3-state Potts model on the centred rectangular lattice, with J₁, J₂, J₃, J₅ and J₆

The infinite centred rectangular lattice consists of the integer points (x, y) with x + y even, with metric R² = x² + 2y². Each site has one of 3 colours s, and H = Σ J δ(sᵢ, sⱼ), counting each pair once, with couplings labelled by symmetry class.

class | R² | example | pairs per site
1 | 3 | (0,0) to (1,1) | 2
2 | 4 | (0,0) to (2,0) | 1
3 | 8 | (0,0) to (0,2) | 1
5 | 12 | (0,0) to (2,2) | 2
6 | 16 | (0,0) to (4,0) | 1

Bound the ground-state energy per site, E₀, for (J₁, J₂, J₃, J₅, J₆) = (8, 3, 7, 8, 3), (5, −2, 5, 2, 5), (−5, 4, 1, 3, 1), (4, −3, 2, −1, 1), (10, −3, −5, 1, 5) and (4, 1, −1, 1, −2).

With spatial averages P = ⟨δ(sᵢ, sⱼ)⟩, the energy per site is E = 2J₁P₁ + J₂P₂ + J₃P₃ + 2J₅P₅ + J₆P₆. An inequality that holds in every state of a small cluster can be averaged over all the cluster's symmetry images. That makes it a linear constraint on these moments in any configuration, periodic or not. Below, a, b, c, … are the values on a cluster's sites, in order, and brackets give the classes of their pairs. Each step adds a constraint that the last optimum violates, and minimizes E again. The steps were picked from a wider search, with the final certificate known.

For (8, 3, 7, 8, 3), E = 16P₁ + 3P₂ + 7P₃ + 16P₅ + 3P₆. Term by term, E ≥ 0 at the moments (P₁, P₂, P₃, P₅, P₆) = (0, 0, 0, 0, 0).
On the 4-site cluster a (0,0), b (2,0), c (1,1), d (0,2) [ac, bc, cd in class 1; ab in 2; ad in 3; bd in 5], unit weights give ⟨Σ N²⟩ = 4 + 6P₁ + 2P₂ + 2P₃ + 2P₅ ≥ 4+1+1, or L₁ = −1 + 3P₁ + P₂ + P₃ + P₅ ≥ 0. Here N is the total weight of the sites of one colour, and 3 integers with a given sum have the least Σ N² when as equal as possible. It was −1 at the last optimum; now linear programming gives E ≥ 3 at (0, 1, 0, 0, 0).
On the straight row a (−2,0), b (0,0), c (2,0) [ab, bc in 2; ac in 6], weights 1, −1, 1 give ⟨Σ N²⟩ = 3 − 4P₂ + 2P₆ ≥ 1, or L₂ = 1 − 2P₂ + P₆ ≥ 0. It was −1; now E ≥ 25/6 at (1/6, 1/2, 0, 0, 0).
On a (0,0), b (2,0), c (1,1), d (0,2), e (2,2) [ac, bc, cd, ce in 1; ab, de in 2; ad, be in 3; ae, bd in 5], unit weights give ⟨Σ N²⟩ = 5 + 8P₁ + 4P₂ + 4P₃ + 4P₅ ≥ 4+4+1, or L₃ = −1 + 2P₁ + P₂ + P₃ + P₅ ≥ 0. It was −1/6; now E ≥ 5 at (0, 1/2, 1/2, 0, 0).
On a (−2,0), b (0,0), c (2,0), d (0,2) [ab, bc in 2; bd in 3; ad, cd in 5; ac in 6], weights 1, −1, 1, 1 give ⟨Σ N²⟩ = 4 − 4P₂ − 2P₃ + 4P₅ + 2P₆ ≥ 1+1, or L₄ = 1 − 2P₂ − P₃ + 2P₅ + P₆ ≥ 0. It was −1/2; now E ≥ 11/2 at (1/4, 1/2, 0, 0, 0).
The certificate is E − 11/2 = (3/2)L₂ + 8L₃ + L₄ + 6P₅ + (1/2)P₆, in which no term is negative. From above, a search of periodic cells suggests colour 1 where x + 3y ≡ 0, 2 mod 12; colour 2 for 8, 10; otherwise colour 3 (6-site cell). Per cell 3 of 12, 3 of 6, 0 of 6, 0 of 12 and 0 of 6 pairs are alike, which matches the optimum, so E₀ = 11/2.
Relative to the ordering energy (a uniformly random configuration’s energy minus this one’s), 15 − 11/2 = 19/2, the gap went 58%, 26%, 14%, 5.3%, 0, and dropping one constraint reopens it to 14% (L₃) or 5.3% (L₄). Dropping just L₂ costs nothing. For general couplings the multipliers are (2J₃ − J₁ − J₂)/2 on L₂, J₁ on L₃, J₁ − J₃ on L₄, 2J₃ + 2J₅ − 3J₁ on P₅ and (J₂ + 2J₆ − J₁)/2 on P₆. Varying J₃ alone, the proof holds for 11/2 ≤ J₃ ≤ 8. Below 11/2 the structure is beaten by colour 1 where x ≡ 0 mod 3; colour 2 for 2; otherwise colour 3 (3-site cell), with moments (0, 0, 1, 0, 0).

For (5, −2, 5, 2, 5), E = 10P₁ − 2P₂ + 5P₃ + 4P₅ + 5P₆. With L₁ to L₄, E ≥ 1 at (0, 1/2, 0, 1/2, 0).
On the rhombus a (1,−1), b (0,0), c (2,0), d (1,1) [ab, ac, bd, cd in 1; bc in 2; ad in 3], unit weights give ⟨Σ N²⟩ = 4 + 8P₁ + 2P₂ + 2P₃ ≥ 4+1+1, or L₅ = −1 + 4P₁ + P₂ + P₃ ≥ 0. It was −1/2; now E ≥ 5/4 at (1/8, 1/2, 0, 1/4, 0).
The certificate is E − 5/4 = (13/4)L₂ + 4L₃ + (1/2)L₅ + (1/2)P₃ + (7/4)P₆. Take colour 1 where x + 2y ≡ 0, 2, 5, 7 mod 12; colour 2 for 1, 3, 8, 10; otherwise colour 3 (12-site cell). Per cell 3 of 24, 6 of 12, 0 of 12, 6 of 24 and 0 of 12 pairs are alike, which matches the optimum, so E₀ = 5/4.
Relative to the ordering energy, 22/3 − 5/4 = 73/12, the gap went 4.1%, 0, and dropping one constraint reopens it to 21% (L₂), 9.6% (L₃) or 4.1% (L₅). As P₂ = 1/2 − (1/2)L₂ + (1/2)P₆, any configuration within ε of E₀ has 1/2 − (2/13)ε ≤ P₂ ≤ 1/2 + (2/7)ε.

For (−5, 4, 1, 3, 1), E = −10P₁ + 4P₂ + P₃ + 6P₅ + P₆. With L₁ to L₅, E ≥ −10 at (1, 0, 0, 0, 0).
On (0,0), (1,1), (2,2) [ab, bc in 1; ac in 5], weights 1, −1, 1 give ⟨Σ N²⟩ = 3 − 4P₁ + 2P₅ ≥ 1, or L₆ = 1 − 2P₁ + P₅ ≥ 0. It was −1; now E ≥ −5 at (1/2, 0, 0, 0, 0).
On the sites of L₄, unit weights give ⟨Σ N²⟩ = 4 + 4P₂ + 2P₃ + 4P₅ + 2P₆ ≥ 4+1+1, or L₇ = −1 + 2P₂ + P₃ + 2P₅ + P₆ ≥ 0. It was −1; now E ≥ −9/2 at (3/4, 0, 0, 1/2, 0).
On (0,0), (2,0), (1,1) [ac, bc in 1; ab in 2], weights 1, 1, −1 give ⟨Σ N²⟩ = 3 − 4P₁ + 2P₂ ≥ 1, or L₈ = 1 − 2P₁ + P₂ ≥ 0. It was −1/2; now E ≥ −4 at (1/2, 0, 0, 0, 1).
The certificate is E + 4 = 4L₆ + L₇ + L₈ + P₂. Take colour 1 where x ≡ 0, 1 mod 6; colour 2 for 2, 3; otherwise colour 3 (6-site cell). Per cell 6 of 12, 0 of 6, 6 of 6, 0 of 12 and 0 of 6 pairs are alike, and the moments are (1/2, 0, 1, 0, 0), so E₀ = −4.
Relative to the ordering energy, 2/3 + 4 = 14/3, the gap went 129%, 21%, 11%, 0, and dropping one constraint reopens it to 32% (L₆), 21% (L₇) or 11% (L₈). The simpler choice of colour 1 where x ≡ 0, 1 mod 4; otherwise colour 2 (4-site cell) has moments (1/2, 0, 1, 0, 1), so the certificate's nonzero term is L₇ = 1, and it lies 1 above the lower bound.

For (4, −3, 2, −1, 1), E = 8P₁ − 3P₂ + 2P₃ − 2P₅ + P₆. With L₁ to L₈, E ≥ −4 at (0, 1, 0, 1, 1).
On (0,0), (2,0), (0,2) [ab in 2; ac in 3; bc in 5], weights 1, −1, 1 give ⟨Σ N²⟩ = 3 − 2P₂ + 2P₃ − 2P₅ ≥ 1, or L₉ = 1 − P₂ + P₃ − P₅ ≥ 0. It was −1; now E ≥ −5/2 at (0, 1/2, 1/2, 1, 0).
On (−2,0), (2,0), (0,2) [ac, bc in 5; ab in 6], weights 1, 1, −1 give ⟨Σ N²⟩ = 3 − 4P₅ + 2P₆ ≥ 1, or L₁₀ = 1 − 2P₅ + P₆ ≥ 0. It was −1; now E ≥ −7/3 at (0, 2/3, 1/3, 2/3, 1/3).
On a (0,0), b (2,0), c (−1,1), d (3,1), e (0,2), f (2,2), with [ab] for δ(a, b), add these lines, whose means follow the arrows:
  2([ac] + [bd] + [ce] + [df]) → 8P₁
  −2([ab] + [ef]) → −4P₂
  3([ae] + [bf]) → 6P₃
  −2([af] + [be]) → −4P₅
  2[cd] → 2P₆
Over 3⁶ states the least sum is −2, so L₁₁ = 1 + 4P₁ − 2P₂ + 3P₃ − 2P₅ + P₆ ≥ 0. It was −1/3; now E ≥ −9/4 at (0, 3/4, 1/2, 3/4, 1/2).
The certificate is E + 9/4 = (5/8)L₂ + (5/4)L₉ + (1/8)L₁₀ + (1/4)L₁₁ + 7P₁. Take colour 1 where x + 2y ≡ 0, 2 mod 8; colour 2 for 4, 6; otherwise colour 3 (8-site cell). Per cell 0 of 16, 6 of 8, 4 of 8, 12 of 16 and 4 of 8 pairs are alike, which matches the optimum, so E₀ = −9/4.
Relative to the ordering energy, 2 + 9/4 = 17/4, the gap went 41%, 5.9%, 2.0%, 0, and dropping one constraint reopens it to 9.8% (L₂), 9.8% (L₉), 2.0% (L₁₀) or 2.0% (L₁₁). For general couplings the multipliers are (2J₅ + 2J₆ − 3J₂ − 2J₃)/8 on L₂, (−3J₂ − 2J₃ − 6J₅ − 6J₆)/4 on L₉, (J₂ − 2J₃ − 6J₅ + 2J₆)/8 on L₁₀, (J₂ + 2J₃ + 2J₅ + 2J₆)/4 on L₁₁ and 2J₁ − J₂ − 2J₃ − 2J₅ − 2J₆ on P₁. Varying J₂ alone, the proof holds for −4 ≤ J₂ ≤ −4/3. Below −4 the structure is beaten by colour 1 where y ≡ 0 mod 3; colour 2 for 1; otherwise colour 3 (3-site cell), with moments (0, 1, 0, 0, 1).

For (10, −3, −5, 1, 5), E = 20P₁ − 3P₂ − 5P₃ + 2P₅ + 5P₆. With L₁ to L₁₁, E ≥ −11/2 at (0, 1/2, 1, 1/2, 0).
The certificate is E + 11/2 = (1/2)L₂ + L₄ + 20P₁ + 4(1 − P₃) + (7/2)P₆. Take colour 1 where x ≡ 0, 2, 5, 7 mod 12; colour 2 for 1, 3, 8, 10; otherwise colour 3 (12-site cell). Per cell 0 of 24, 6 of 12, 12 of 12, 12 of 24 and 0 of 12 pairs are alike, which matches the optimum, so E₀ = −11/2.
Relative to the ordering energy, 19/3 + 11/2 = 71/6, dropping one constraint reopens the gap to 8.5% (L₄). Dropping just L₂ costs nothing. For general couplings the multipliers are (−J₂ − 2J₅)/2 on L₂, J₅ on L₄, 2J₁ on P₁, −J₃ − J₅ on (1 − P₃) and (J₂ + 2J₆)/2 on P₆. Varying J₆ alone, the proof holds for J₆ ≥ 3/2.

For (4, 1, −1, 1, −2), E = 8P₁ + P₂ − P₃ + 2P₅ − 2P₆. With L₁ to L₁₁, E ≥ −3 at (0, 0, 1, 0, 1).
On a (−1,−1), b (−2,0), c (0,0), d (2,0), e (1,1) [ab, ac, ce, de in 1; bc, cd in 2; ad, be in a further class 4, with R² = 11; ae in 5; bd in 6], weights 2, 2, 1, −1, 1 give ⟨Σ N²⟩ = 11 + 12P₁ + 2P₂ + 4P₅ − 4P₆ ≥ 4+4+1, or L₁₂ = 1 + 6P₁ + P₂ + 2P₅ − 2P₆ ≥ 0. It was −1; now E ≥ −2 at (0, 0, 1, 0, 1/2).
On (0,0), (4,0), (1,1) [ac in 1; bc in 4; ab in 6], weights 1, −1, 1 give ⟨Σ N²⟩ = 3 + 2P₁ − 2P₆ − 2P₄ ≥ 1, or 1 + P₁ − P₆ − P₄ ≥ 0. On a (−1,−1), b (0,0), c (2,0), d (1,1) [ab, bd, cd in 1; bc in 2; ac in 4; ad in 5], unit weights give ⟨Σ N²⟩ = 4 + 6P₁ + 2P₂ + 2P₅ + 2P₄ ≥ 4+1+1, or −1 + 3P₁ + P₂ + P₅ + P₄ ≥ 0. Adding these two cancels P₄ and leaves L₁₃ = 4P₁ + P₂ + P₅ − P₆ ≥ 0. It was −1/2; now E ≥ −7/4 at (0, 3/4, 1, 1/4, 1).
On the sites of L₉, weights −1, 1, 1 give ⟨Σ N²⟩ = 3 − 2P₂ − 2P₃ + 2P₅ ≥ 1, or L₁₄ = 1 − P₂ − P₃ + P₅ ≥ 0. It was −1/2; now E ≥ −3/2 at (0, 1/2, 1, 1/2, 1).
The certificate is E + 3/2 = (3/2)L₁₃ + (1/2)L₁₄ + 2P₁ + (1/2)(1 − P₃) + (1/2)(1 − P₆). Take colour 1 where x ≡ 0 mod 4; colour 2 for 2; otherwise colour 3 (4-site cell). Per cell 0 of 8, 2 of 4, 4 of 4, 4 of 8 and 4 of 4 pairs are alike, which matches the optimum, so E₀ = −3/2.
Relative to the ordering energy, 8/3 + 3/2 = 25/6, the gap went 36%, 12%, 6.0%, 0, and dropping one constraint reopens it to 12% (L₁₃) or 6.0% (L₁₄). The simpler choice of colour 1 where y ≡ 0 mod 3; colour 2 for 1; otherwise colour 3 (3-site cell) has moments (0, 1, 0, 0, 1), so the certificate's nonzero term is 1 − P₃ = 1, and it lies (1/2)·1 = 1/2 above the lower bound.

The searches whose results were kept took 0.1 s, with candidate clusters and inequalities already listed.